# Anderson's bound from overlapping clusters, with boundary terms: two C–N π bonds and one lone pair of cyanogen

Cyanogen (C₂N₂, SMILES N#CC#N, with its heavy atoms numbered from the left). Bond lengths in Å: N1–C2, C3–N4 1.15. We keep 6 electrons in 5 atom-centred combinations of RHF/6-31G* orbitals, and freeze the other 20. They are 1 = sp(N1), 2 = p(N1), 3 = p(C2), 4 = p(C3), 5 = p(N4). Only the Coulomb integrals (pp|qq) and the larger exchange integrals (pq|pq) are kept, and the mean field of the others is included in h. Off-diagonal elements of h that are smaller than 30 millihartree are dropped.

H = Σ h_pq E_pq + ½ Σ (pq|rs) (E_pq E_rs − δ_qr E_ps), where E_pq = a†_p↑ a_q↑ + a†_p↓ a_q↓. It is defined by these rounded integrals, in units of 10 millihartree, with h_pq = h_qp and (pq|rs) = (qp|rs) = (rs|pq). Any others are zero.
h11 = −272, h22 = −251, h33 = −202, h44 = −173, h55 = −153, h23 = −21, h24 = 4, h34 = −15, h35 = 4, h45 = −21
(11|11) = 77, (11|22) = 67, (11|33) = 33, (11|44) = 18, (11|55) = 13, (22|22) = 76, (22|33) = 39, (22|44) = 20, (22|55) = 14, (33|33) = 65, (33|44) = 33, (33|55) = 20, (44|44) = 65, (44|55) = 39, (55|55) = 76
(12|12) = 9

Proved bounds are rounded outwards, and the gaps between them come from the printed numbers. Means, estimates and other approximate numbers below are rounded one at a time, so a list of them can miss its exact total in the last digit, and one that shows as zero may just be small. The bounds and gains that are used to compare choices come from unrounded coefficients, so a proof with rounded ones can differ from them. Choices that are combined are tuned again together, so their gains do not simply add.

The aim is to bound the lowest energy E of 6 electrons from below. If H is a sum of terms H_c on small clusters, and each has the lowest level e_c, then every H_c − e_c is a sum of squares, and E ≥ Σ e_c. Let z1 = E_11 − 1 be the excess of electrons in orbital 1, S1 its spin, T12 = E_12 + E_21 a hop and P12 = (E_12² + E_21²)/2 a pair hop, and so on.

## A trial state

For an upper bound use a Gutzwiller state ψ. Start from the determinant with these molecular orbitals, given as unnormalized combinations of orbitals 1 to 5:
two electrons in each of (1, 0, 0, 0, 0), (0, 10, 7, 1, −1) and (0, −1, 1, 7, 10)
Expand it in occupations of the original orbitals, and multiply each term by g_p for every doubly occupied p, with g = (1, 0.5, 1, 1, 0.5).
Summing exactly over its determinants gives ⟨z⟩ ≈ (1.00, 0.01, −0.01, −0.01, 0.01) and E ≤ −889.90.

## Making H short-ranged

Choose a few clusters so that every hop and exchange integral lies in one, preferring those whose couplings are strong and share an orbital: A = {1, 2, 3}, B = {2, 3, 4}, C = {2, 3, 5} and D = {3, 4, 5}. We allow at most four clusters of three orbitals, and stop sooner if an extra one would add little in that respect.
In terms of the z, H has the constant −759.5, the linear terms −107 z1 − 77.5 z2 − 44.5 z3 − 30.5 z4 − 29 z5, and the repulsion ½ Σ J_pq z_p z_q, with J_pq = (pp|qq) − ½ (pq|pq) for p ≠ q and J_pp = (pp|pp). An exchange integral also contributes (pq|pq)(P_pq − 2 S_p·S_q). The repulsion reaches beyond the clusters, so split it into a part that fits inside them and a long-ranged part W(z) that is a sum of squares when the charges add up to zero. The more is kept inside, the less is lost with W. Tuned numerically for clusters that share each term equally, and rounded, the part inside is
−3.9 z1² + 14.9 z2² + 19.6 z3² + 1.4 z4² + 6.1 z5² + 1.2 z1 z2 − 1.7 z1 z3 + 9.4 z2 z3 − 4.7 z2 z4 − 7.3 z2 z5 − 2.5 z3 z4 − 13.9 z3 z5 − 23.8 z4 z5
Exact elimination shows that the rest, W, is nonnegative for charges that add up to zero. So W(z − m) ≥ 0 for m = (1, 0, 0, 0, 0), which is near ⟨z⟩ and has the same sum as z. Dropping that square leaves W(z) − W(z − m), which has at most a constant and terms that are linear in z. Since Σ z = 1, we can also take a tuned chemical potential μ = −21.4 from every linear term and put it in the constant, which matters because the number of electrons in a cluster is not fixed. Then
H ≥ −823.3 − 0.8 z1 + 5.2 z2 + 11.6 z3 + 8.9 z4 + 5.4 z5 − 3.9 z1² + 14.9 z2² + 19.6 z3² + 1.4 z4² + 6.1 z5² + 1.2 z1 z2 − 1.7 z1 z3 + 9.4 z2 z3 − 4.7 z2 z4 − 7.3 z2 z5 − 2.5 z3 z4 − 13.9 z3 z5 − 23.8 z4 z5 − 18 S1·S2 + 9 P12 − 21 T23 + 4 T24 − 15 T34 + 4 T35 − 21 T45

## Equal shares

Divide each term about equally among the clusters that contain it:
HA = −0.8 z1 + 1.7 z2 + 2.9 z3 − 3.9 z1² + 5 z2² + 4.9 z3² + 1.2 z1 z2 − 18 S1·S2 + 9 P12 − 1.7 z1 z3 + 3.1 z2 z3 − 7 T23
HB = 1.7 z2 + 2.9 z3 + 4.5 z4 + 5 z2² + 4.9 z3² + 0.7 z4² + 3.1 z2 z3 − 7 T23 − 4.7 z2 z4 + 4 T24 − 1.3 z3 z4 − 7.5 T34
HC = 1.8 z2 + 2.9 z3 + 2.7 z5 + 4.9 z2² + 4.9 z3² + 3 z5² + 3.2 z2 z3 − 7 T23 − 7.3 z2 z5 − 7 z3 z5 + 2 T35
HD = 2.9 z3 + 4.4 z4 + 2.7 z5 + 4.9 z3² + 0.7 z4² + 3.1 z5² − 1.2 z3 z4 − 7.5 T34 − 6.9 z3 z5 + 2 T35 − 23.8 z4 z5 − 21 T45

| cluster | lowest level, rounded down, with its three best numbers of electrons |
| --- | --- |
| A | −15.85 with 2 (singlet); −12.99 with 3 (doublet); −16.43 with 4 (singlet) |
| B | −16.78 with 2 (singlet); −16.78 with 3 (doublet); −16.77 with 4 (singlet) |
| C | −11.41 with 1 (doublet); −11.37 with 2 (singlet); −11.33 with 3 (doublet) |
| D | −33.2 with 0 (singlet); −32.64 with 2 (singlet); −33.37 with 3 (doublet) |

So E ≥ −823.3 − 16.43 − 16.78 − 11.41 − 33.37 = −901.29.

## Where the clusters disagree

The bound can be low because we dropped a square, or because the separate ground states of the clusters fail to fit together into one state of all the electrons. To fit, they must at least agree about the orbitals that they share. We compare seven types of operator on those orbitals: charges, squared charges, products of charges, hops, spin couplings, pair hops and hops times charges, by which we mean (z_p + z_q) T_pq. Here are the means in those ground states, for up to three operators of each type, on which they differ most.

| operator | in each cluster | in ψ |
| --- | --- | --- |
| z3 | 0.16 in A, 0.16 in B, −0.52 in C, −0.04 in D | −0.01 |
| z4 | −0.83 in B, 0.01 in D | −0.01 |
| z5 | −1.00 in C, 0.03 in D | 0.01 |
| z3² | 0.43 in A, 0.45 in B, 0.52 in C, 0.13 in D | 0.35 |
| z4² | 0.83 in B, 0.38 in D | 0.35 |
| z5² | 1.00 in C, 0.34 in D | 0.33 |
| z2 z3 | −0.39 in A, −0.36 in B, 0.00 in C | −0.31 |
| T23 | 1.90 in A, 1.69 in B, 0.99 in C | 1.83 |
| S2·S3 | −0.43 in A, −0.35 in B, 0.00 in C | −0.47 |
| P23 | 0.39 in A, 0.26 in B, 0.00 in C | 0.31 |
| (z2 + z3) T23 | 0.00 in A, −0.17 in B, −0.99 in C | 0.00 |
| z3 z4 | −0.25 in B, −0.08 in D | −0.03 |
| T34 | 0.87 in B, 0.75 in D | 0.48 |
| P34 | 0.04 in B, 0.08 in D | 0.03 |
| (z3 + z4) T34 | −0.41 in B, −0.05 in D | −0.01 |
| z3 z5 | 0.52 in C, −0.04 in D | −0.01 |
| S3·S5 | 0.00 in C, 0.06 in D | 0.01 |
| P35 | 0.00 in C, −0.04 in D | −0.01 |
| (z3 + z5) T35 | 0.10 in C, 0.31 in D | 0.07 |

Adding x times an operator to one cluster and taking it from another leaves the sum unchanged. To first order it raises the bound by x times the difference of the means, so it should be added where its mean is larger. But that holds only until another level of a cluster becomes its lowest, which can be almost at once, as tuning μ tends to leave two levels nearly tied. So the means are only a guide. Even operators that aren't in H can be moved.

Here is the bound when some types of operator may be moved in the best way, with μ and the split of the repulsion tuned again each time (computed, not proved). With exactly equal shares it is about −901.14, and all the types together would give about −890.29. To find which of them matter, add them one at a time, best first. Stop at four, or once all the rest would gain less than 1 millihartree or 8% of the remaining gap to the upper bound. Besides rounding, two things can make a proof fall short of these bounds: its tuning favours small coefficients, and leaves W a safety margin.

Alone: charges, −896.36; squared charges, −898.91; products of charges, −899.98; hops, −899.51; spin couplings, −899.91; pair hops, −900.12; hops times charges, −899.87. Take the charges.

Adding next: squared charges, −893.20; products of charges, −895.88; hops, −895.30; spin couplings, −895.40; pair hops, −895.73; hops times charges, −896.14. Take the squared charges.

Adding next: products of charges, −892.08; hops, −890.55; spin couplings, −891.63; pair hops, −891.81; hops times charges, −893.15. Take the hops.

Adding next: products of charges, −890.48; spin couplings, −890.40; pair hops, −890.54; hops times charges, −890.52. Take the spin couplings.

## A second bound

Tuned again for that choice, and rounded, the part inside is
19.7 z1² + 18.3 z2² + 6.6 z3² + 33.2 z4² + 43.7 z5² + 24.1 z1 z2 − 11.5 z1 z3 − 6.5 z2 z3 + 1.1 z2 z4 + 0.1 z2 z5 + 7.9 z3 z4 − 0.1 z3 z5 + 45.5 z4 z5
Exact elimination shows that the new W is also nonnegative for charges that add up to zero. With the same m, and μ = −26.5,
H ≥ −804.8 − 42.9 z1 − 12.6 z2 + 26.5 z3 + 14 z4 + 10.5 z5 + 19.7 z1² + 18.3 z2² + 6.6 z3² + 33.2 z4² + 43.7 z5² + 24.1 z1 z2 − 11.5 z1 z3 − 6.5 z2 z3 + 1.1 z2 z4 + 0.1 z2 z5 + 7.9 z3 z4 − 0.1 z3 z5 + 45.5 z4 z5 − 18 S1·S2 + 9 P12 − 21 T23 + 4 T24 − 15 T34 + 4 T35 − 21 T45

Letting the charges, squared charges, hops and spin couplings move, and rounding, gives
HA = −42.9 z1 − 24.8 z2 + 11.5 z3 + 19.7 z1² + 10.5 z2² + 0.4 z3² + 24.1 z1 z2 − 18 S1·S2 + 9 P12 − 11.5 z1 z3 − 2.2 z2 z3 − 5 T23 − 7.1 S2·S3
HB = 12.2 z2 + 13.8 z3 + 1.1 z4 + 6.1 z2² + 5.6 z3² − 0.1 z4² − 2.2 z2 z3 − 14.2 T23 + 9.5 S2·S3 + 1.1 z2 z4 + 4 T24 + 4 z3 z4 − 4.4 T34 + 2.5 S3·S4
HC = 1.7 z2² + 0.7 z3² − 2.1 z2 z3 − 1.8 T23 − 2.4 S2·S3 + 0.1 z2 z5 − 0.1 z3 z5
HD = 1.2 z3 + 12.9 z4 + 10.5 z5 − 0.1 z3² + 33.3 z4² + 43.7 z5² + 3.9 z3 z4 − 10.6 T34 − 2.5 S3·S4 + 4 T35 + 45.5 z4 z5 − 21 T45

| cluster | lowest level, rounded down, with its three best numbers of electrons |
| --- | --- |
| A | −25.01 with 3 (doublet); −24.98 with 4 (triplet); −24.97 with 5 (doublet) |
| B | −28.25 with 2 (singlet); −28.26 with 3 (doublet); −28.3 with 4 (singlet) |
| C | −0.7 with 1 (doublet); −0.7 with 2 (singlet); −0.7 with 5 (doublet) |
| D | −31.8 with 2 (singlet); −31.82 with 3 (doublet); −31.79 with 4 (singlet) |

So E ≥ −804.8 − 25.01 − 28.3 − 0.7 − 31.82 = −890.63.

The lower bound is at most 0.73 below the upper bound. Evaluating each nonnegative part in ψ shows where that slack lies.

| part | slack |
| --- | --- |
| the dropped square W(z − m) | 0.07 |
| cluster A, above its lowest level | 0.33 |
| cluster B, above its lowest level | 0.18 |
| cluster C, above its lowest level | 0.01 |
| cluster D, above its lowest level | 0.14 |

## Result

So −890.63 ≤ E ≤ −889.90 is proved for this Hamiltonian. The window is 0.73 wide (about 7.3 millihartree). Diagonalizing in floating point gives E ≈ −890.18, which isn't part of the proof.